Six particles of charge −1 and three of charge 2 in a parabolic dot, at coupling 0.01

In the 3D continuum and in oscillator units, H = Σ (pᵢ² + rᵢ²)/2 + 0.01Σ qᵢqⱼ/rᵢⱼ, with each pair counted once, q = −1 for six particles and q = 2 for three, and no exchange symmetry imposed. Bound the lowest energy E.

Final and intermediate bounds are rounded outwards (lower ones down, upper ones up). Gaps come from the printed numbers.

1. Hall and Post's identity. Σ pᵢ² = ((Σ pᵢ)² + Σ (pᵢ − pⱼ)²)/9, and the same holds for positions. A pair has r = rᵢⱼ, −i∇ = (pᵢ − pⱼ)/2 and g = (9/2)qᵢqⱼ times the coupling. H is the centre of mass, at 3/2, plus 2/9 of a sum over pairs of h = −∇² + r²/4 + g/r, with g = 0.045 for 15 −− pairs, 0.18 for three ++ pairs and −0.09 for 18 +− pairs. Replacing each h by its lowest level bounds E from below. That is an s level, so only s levels count here. At g = 0 the first two are 3/2 and 7/2. In the first, ⟨1/r⟩ = √(2/π), which is between 0.79788 and 0.79789, ⟨r⟩ is twice that, and 1/r has the variance 1 − 2/π < 0.3634.

2. Shared kinetic energy and Bazley. An attraction can take a share t of the kinetic energy, which makes a hydrogen atom at −g²/(4t) and leaves an oscillator scaled by √(1 − t). By Cauchy–Schwarz, a repulsion lifts the lowest level by at least g/⟨r⟩, up to the next s level (Bazley).
g = 0.045: h ≥ 1.5 + min(0.045/(2·0.79789), 2) ≥ 1.528199
g = 0.18: h ≥ 1.5 + min(0.18/(2·0.79789), 2) ≥ 1.612797
g = −0.09: h ≥ 1.5·√0.95 − 0.09²/(4·0.05) ≥ 1.421519
So E ≥ 3/2 + (10/3)·1.528199 + (2/3)·1.612797 + 4·1.421519 ≥ 13.35527.

3. Temple's inequality. In the ground state at g = 0, h has the mean 3/2 + g√(2/π) and the variance g²(1 − 2/π). If the mean is below the second s level, the lowest is at least mean − variance/(second − mean). A repulsion only raises levels, and for an attraction, Weyl's inequality bounds the second s level by the oscillator's second plus the atom's first.
g = 0.045: the second s level is at least 3.5, and the mean is between 1.535904 and 1.535905, so h ≥ 1.535904 − 0.3634·0.045²/(3.5 − 1.535905) ≥ 1.535529.
g = 0.18: the second s level is at least 3.5, and the mean is between 1.643619 and 1.643620, so h ≥ 1.643619 − 0.3634·0.18²/(3.5 − 1.643620) ≥ 1.637276.
g = −0.09: the second s level is at least 3.5·√0.966 − 0.09²/(4·0.034) ≥ 3.380, and the mean is between 1.428190 and 1.428191, so h ≥ 1.428190 − 0.3634·0.09²/(3.380 − 1.428191) ≥ 1.426681.
So E ≥ 3/2 + (10/3)·1.535529 + (2/3)·1.637276 + 4·1.426681 ≥ 13.41667.

4. A squeezed Gaussian. Any state's mean energy bounds E from above. Take the ground state without charges, and multiply the variance of each relative (Jacobi) mode by some u, which makes its energy 0.75(u + 1/u). A pair whose variance is multiplied by s has ⟨1/r⟩ = √(2/π)/√s. A like pair has its group's factor. The variance of a +− pair comes from each particle's offset from its group's centre, with the share (n − 1)/(2n) for a group of n, and the rest from the centres' separation. Take u = 1 for the five modes within the negative charges, 1 for the two modes within the positive charges and 0.98 for the motion of one sign against the other. A +− pair's variance is then multiplied by 5/12 + 1/3 + (1/4)·0.98 = 0.995.
The relative oscillators give 0.75·(5·(1 + 1) + 2·(1 + 1) + 0.98 + 1/0.98) ≤ 12.000307, and the charges 0.01·√(2/π)·(15 + 12 − 36/√0.995) ≤ −0.072530. So E ≤ 3/2 + 12.000307 − 0.072530 ≤ 13.42778.

Result: 13.41667 ≤ E ≤ 13.42778. Relative to the attraction in the free ground state, 18·0.02·√(2/π) ≈ 0.287, the gaps are 25.3% (shared kinetic energy and Bazley) and 3.9% (Temple). So the charges lower the energy from 27/2.

Second case. H = Σ (pᵢ² + rᵢ²)/2 + 0.03Σ qᵢqⱼ/rᵢⱼ, with each pair counted once, q = −1 for six particles and q = 2 for three, and no exchange symmetry imposed.

1. Hall and Post's identity. H is the centre of mass, at 3/2, plus 2/9 of a sum over pairs of h = −∇² + r²/4 + g/r, with g = 0.135 for 15 −− pairs, 0.54 for three ++ pairs and −0.27 for 18 +− pairs.

2. Shared kinetic energy and Bazley.
g = 0.135: h ≥ 1.5 + min(0.135/(2·0.79789), 2) ≥ 1.58459
g = 0.54: h ≥ 1.5 + min(0.54/(2·0.79789), 2) ≥ 1.83839
g = −0.27: h ≥ 1.5·√0.85 − 0.27²/(4·0.15) ≥ 1.26143
So E ≥ 3/2 + (10/3)·1.58459 + (2/3)·1.83839 + 4·1.26143 ≥ 13.0532.

3. Temple's inequality.
g = 0.135: the second s level is at least 3.5, and the mean is between 1.60771 and 1.60772, so h ≥ 1.60771 − 0.3634·0.135²/(3.5 − 1.60772) ≥ 1.60421.
g = 0.54: the second s level is at least 3.5, and the mean is between 1.93085 and 1.93086, so h ≥ 1.93085 − 0.3634·0.54²/(3.5 − 1.93086) ≥ 1.86331.
g = −0.27: the second s level is at least 3.5·√0.9 − 0.27²/(4·0.1) ≥ 3.138, and the mean is between 1.28457 and 1.28458, so h ≥ 1.28457 − 0.3634·0.27²/(3.138 − 1.28458) ≥ 1.27027.
So E ≥ 3/2 + (10/3)·1.60421 + (2/3)·1.86331 + 4·1.27027 ≥ 13.1706.

4. A squeezed Gaussian. Take u = 1 for the five modes within the negative charges, 1 for the two modes within the positive charges and 0.93 for the motion of one sign against the other. A +− pair's variance is then multiplied by 5/12 + 1/3 + (1/4)·0.93 = 0.9825.
The relative oscillators give 0.75·(5·(1 + 1) + 2·(1 + 1) + 0.93 + 1/0.93) ≤ 12.00396, and the charges 0.03·√(2/π)·(15 + 12 − 36/√0.9825) ≤ −0.22306. So E ≤ 3/2 + 12.00396 − 0.22306 = 13.2809.

Result: 13.1706 ≤ E ≤ 13.2809. Relative to the attraction in the free ground state, 18·0.06·√(2/π) ≈ 0.862, the gaps are 26.4% (shared kinetic energy and Bazley) and 12.8% (Temple). So the charges lower the energy from 27/2.

Third case. H = Σ (pᵢ² + rᵢ²)/2 + 0.06Σ qᵢqⱼ/rᵢⱼ, with each pair counted once, q = −1 for six particles and q = 2 for three, and no exchange symmetry imposed.

1. Hall and Post's identity. H is the centre of mass, at 3/2, plus 2/9 of a sum over pairs of h = −∇² + r²/4 + g/r, with g = 0.27 for 15 −− pairs, 1.08 for three ++ pairs and −0.54 for 18 +− pairs.

2. Shared kinetic energy and Bazley.
g = 0.27: h ≥ 1.5 + min(0.27/(2·0.79789), 2) ≥ 1.66919
g = 1.08: h ≥ 1.5 + min(1.08/(2·0.79789), 2) ≥ 2.17678
g = −0.54: h ≥ 1.5·√0.7 − 0.54²/(4·0.3) ≥ 1.01199
So E ≥ 3/2 + (10/3)·1.66919 + (2/3)·2.17678 + 4·1.01199 ≥ 12.5631.

3. Temple's inequality.
g = 0.27: the second s level is at least 3.5, and the mean is between 1.71542 and 1.71543, so h ≥ 1.71542 − 0.3634·0.27²/(3.5 − 1.71543) ≥ 1.70057.
g = 1.08: the second s level is at least 3.5, and the mean is between 2.36171 and 2.36172, so h ≥ 2.36171 − 0.3634·1.08²/(3.5 − 2.36172) ≥ 1.98933, and step 2's value stays.
g = −0.54: the second s level is at least 3.5·√0.8 − 0.54²/(4·0.2) ≥ 2.765, and the mean is between 1.06914 and 1.06915, so h ≥ 1.06914 − 0.3634·0.54²/(2.765 − 1.06915) ≥ 1.00665, and step 2's value stays.
So E ≥ 3/2 + (10/3)·1.70057 + (2/3)·2.17678 + 4·1.01199 ≥ 12.6677.

4. A squeezed Gaussian. Take u = 1 for the five modes within the negative charges, 1 for the two modes within the positive charges and 0.88 for the motion of one sign against the other. A +− pair's variance is then multiplied by 5/12 + 1/3 + (1/4)·0.88 = 0.97.
The relative oscillators give 0.75·(5·(1 + 1) + 2·(1 + 1) + 0.88 + 1/0.88) ≤ 12.01228, and the charges 0.06·√(2/π)·(15 + 12 − 36/√0.97) ≤ −0.45730. So E ≤ 3/2 + 12.01228 − 0.45730 ≤ 13.0550.

Result: 12.6677 ≤ E ≤ 13.0550. Relative to the attraction in the free ground state, 18·0.12·√(2/π) ≈ 1.72, the gaps are 28.6% (shared kinetic energy and Bazley) and 22.5% (Temple). So the charges lower the energy from 27/2.